Local energies of the spin-½ Ising chain with a field along x and a field along z

Each site n ∈ ℤ has a spin Sₙ of length ½ (ħ = 1), and

H = Σₙ [−SᶻₙSᶻₙ₊₁ − 0.75 Sˣₙ − 0.5 Sᶻₙ].

Bound the ground-state energy per site, e, by Barta's inequality with Jastrow functions.

Bounds are rounded outwards (lower ones down, upper ones and ⟨H⟩ up), but a fraction's decimal after ≈ is rounded to the nearest. Gaps come from the printed bounds.

No off-diagonal element in the z basis is positive. The ground state is then nonnegative, so for any ψ > 0, e is an average of the local energy Hψ/ψ per site over configurations, and at least its minimum.

For ψ = 1 the local energy is −0.875 on the repeated pattern ↑, −0.375 on ↓, −0.125 on ↑↓, −5/24 on ↑↓↓ and −0.5 on ↑↑↑↓, and a search of all patterns finds nothing lower than −0.875.

For ψ = Πₙ u^(Sᶻₙ), lowering Sᶻₙ multiplies ψ by u⁻¹.

pattern | local energy | at u = 9/5
↑ | −0.5 − 0.375u⁻¹ | −0.7083
↓ | −0.375u | −0.6750
↑↓ | 0.25 − 0.1875(u⁻¹ + u) | −0.1917
↑↑↓ | −0.25u⁻¹ − 0.125u | −0.3639
↑↑↑↓ | −0.125 − 0.28125u⁻¹ − 0.09375u | −0.4500

Each piece of the local energy depends on at most two consecutive spins, so a configuration is a path through overlapping words, and the lowest is a cycle. The table shows a few, including the lowest from a search of them all, the pattern ↑, so e ≥ −17/24 ≈ −0.7083. In units of 1/120, the pieces that depend on a word's last spin and on none later add up to −85 on ↑↑, −21 on ↑↓, −25 on ↓↑, −81 on ↓↓. Each is at least −85.

For ψ = Πₙ u^(Sᶻₙ) v^(2 SᶻₙSᶻₙ₊₁), lowering Sᶻₙ multiplies ψ by u⁻¹ v^(−2Sᶻₙ₋₁ − 2Sᶻₙ₊₁).

pattern | local energy | at u = 5/2, v = 5/4
↑ | −0.5 − 0.375u⁻¹v⁻² | −0.5960
↓ | −0.375uv⁻² | −0.6000
↑↓ | 0.25 − 0.1875(u⁻¹v² + uv²) | −0.5996
↑↑↓ | −0.25u⁻¹ − 0.125uv² | −0.5883

With words of three spins, the search finds no cycle below the pattern ↓, so e ≥ −0.6.

A matrix-product state of bond dimension 4 gives e ≤ −0.593222. Each row below optimizes one factor for every product of z components of its type. The factors printed above were simplified, so a row of the same type can do better. A gap is the distance to −0.593222 as a fraction of |e| ≈ 0.593222.

products | factors | e ≥ | gap | some lowest patterns | ⟨H⟩ in ψ | time
one site | 1 | −0.701 | 18% | ↑, ↓ | −0.527 | 0.01 s
pairs, distance ≤ 1 | 2 | −0.59651 | 0.55% | ↑, ↓, ↑↓ | −0.59292 | 0.01 s
pairs, distance ≤ 2 | 3 | −0.5948 | 0.27% | ↑, ↓, ↑↑↓ | −0.59308 | 0.01 s
pairs, distance ≤ 3 | 4 | −0.5944 | 0.20% | ↑, ↓, ↑↑↑↓ | −0.59310 | 0.01 s
pairs, distance ≤ 4 | 5 | −0.5943 | 0.18% | ↑, ↓, ↑↑↑↑↓ | −0.59313 | 0.02 s
pairs, distance ≤ 5 | 6 | −0.5943 | 0.18% | ↑, ↓, ↑↑↑↑↑↓ | −0.59313 | 0.03 s
pairs, distance ≤ 6 | 7 | −0.5943 | 0.18% | ↑, ↓, ↑↑↑↑↑↑↓ | not computed | 0.09 s
degree ≤ 4, distance ≤ 4 | 15 | −0.593226 | 0.00067% | ↑, ↓, ↑↑↑↑↓ | −0.593222 | 0.08 s
degree ≤ 4, distance ≤ 5 | 26 | −0.593224 | 0.00034% | ↑, ↓, ↑↓ | −0.593222 | 0.3 s

So local energies and that state give −0.593224 ≤ e ≤ −0.593222. The lower bound comes from the optimized factors of the row “degree ≤ 4, distance ≤ 5”, by a separate certificate that is not printed. For comparison, locally translation-invariant density matrices on six spins give e ≥ −0.593224 (0.1 s).